Ground-state energy in 5 dimensions of jellium with the Coulomb repulsion 1/r

Identical classical particles lie in 5 dimensions at mean density 1, with the pair energy v(r) = 1/r. A uniform neutralizing background removes the k = 0 Fourier component. Bound e₀, the infimum of the energy per particle e over all periodic configurations, with any cell and any number of particles in it.

Bounds are rounded outwards (lower ones down, upper ones up). Gaps come from the printed bounds, and shares of the slack are rounded so that they add up.

The potential is a mixture of Gaussians, v = ∫ exp(−τr²) dμ with dμ = τ^(−1/2) dτ/√π. Each is positive and has a positive transform, so it contributes at least the larger of 0 and [(π/τ)^(5/2) − 1]/2, before the background is subtracted. So split v at τ = π into the narrow part s = erfc(√π r)/r and the wide part w, with ŵ(k) = ∫₀^π (π/τ)^(5/2) exp(−π²k²/τ) dμ. Poisson summation gives
e = b + ½ Σ n s(r) + ½ Σ m ŵ(k),
where n is the mean number of partners at distance r, m ≥ 0 is the Bragg intensity at |k| > 0 (1 for each reciprocal vector of a lattice), and transforms use exp(−2πik·x). Both sums are nonnegative, as in Onsager's argument, so e₀ ≥ b = [−ŝ(0) − w(0)]/2 = (−1/2 − 2)/2 = −5/4.

The lowest six of 8 crystals, with both sums taken over all shells and their tails bounded:
crystal | first two r (n) | ½ Σ n s | first two k (m) | ½ Σ m ŵ | e, at most
D₅* | 1.149 (10), 1.284 (32) | 0.033953 | 1.231 (40), 1.741 (90) | 0.043843 | −1.17220
D₅ | 1.231 (40), 1.741 (90) | 0.03329 | 1.149 (10), 1.284 (32) | 0.04511 | −1.17160
A₅⁺² | 1.176 (20), 1.358 (30) | 0.03468 | 1.202 (30), 1.473 (30) | 0.04574 | −1.16958
A₅⁺³ | 1.202 (30), 1.473 (30) | 0.03448 | 1.176 (20), 1.358 (30) | 0.04613 | −1.16939
A₅* | 1.092 (12), 1.381 (30) | 0.041708 | 1.182 (30), 1.672 (90) | 0.052854 | −1.15543
A₅ | 1.182 (30), 1.672 (90) | 0.039363 | 1.092 (12), 1.381 (30) | 0.057435 | −1.15320

The sums can't both be small. For any radial Schwartz function g, Σ n g(r) − Σ m ĝ(k) = ĝ(0) − g(0), so g ≤ s and ĝ ≥ −ŵ give Cohn and Kumar's bound e₀ ≥ b + [ĝ(0) − g(0)]/2. One shell, the same in r and k, satisfies this identity for every cubic in x = πr² times e⁻ˣ if 8x² − 54x + 63 = 0 and n = m = eˣ/((4/5)x − 1). The larger root is x = 5.250, so r = 1.2927 and n = 59.55. A cubic can thus gain at most (59.55/2)(0.0009234 + 0.001190), which rounds up to 0.0630. With x = πr² and y = πk², the transform takes x, x², x³ times e⁻ˣ to 2.5 − y, 8.75 − 7y + y², 39.375 − 47.25y + 13.5y² − y³ times e⁻ʸ. So
g = (−0.101 + 0.00662x + 0.0343x² − 0.00488x³) e⁻ˣ has
ĝ = (0.023525 − 0.01614y − 0.03158y² + 0.00488y³) e⁻ʸ.
Interval arithmetic proves both inequalities for this pair, which gains 0.0622625: e₀ ≥ −1.188.

Optimized polynomials, verified in the same way. Gaps are relative to the correlation energy, 1.172, by which the upper bound undercuts the 0 of uncorrelated particles. The shells (uncertified) are the first with a weight over 0.001 in the relaxed optimum, the cheapest n, m ≥ 0 that obey Poisson's formula to that degree. No configuration need have them.
degree | r (n) | k (m) | lower bound | gap | seconds
3 | 1.293 (59.6) | 1.293 (59.6) | −1.1871 | 1.3% | 0.08
7 | 1.265 (49.9), 1.967 (270) | 1.265 (49.9), 1.967 (270) | −1.18107 | 0.76% | 0.1
11 | 1.262 (48.9), 1.929 (217) | 1.262 (48.9), 1.929 (217) | −1.18040 | 0.70% | 0.2
19 | 1.261 (48.6), 1.915 (199) | 1.261 (48.6), 1.915 (199) | −1.18021 | 0.68% | 0.2
31 | 1.261 (48.6), 1.915 (198) | 1.261 (48.6), 1.915 (198) | −1.18020 | 0.68% | 0.3
So −1.18020 ≤ e₀ ≤ −1.17220.

On the D₅* crystal, the slack n (s − g)/2 or m (ŵ + ĝ)/2 of the last g is shared as 38.9% at r = 1.149, 2.2% at r = 1.284, 27.2% at r = 1.625, 7.8% at k = 1.231, 17.7% at k = 1.741, 2.9% at k = 2.132 and 3.3% farther out.

With the g of degree 31, Σ n (s − g) is at most twice the gap of 0.00800 in any configuration at least as good as the best crystal here. For r ≤ 1, s − g ≥ 0.0069, so a particle averages at most 2.4 partners there, where an ideal gas has 5.3.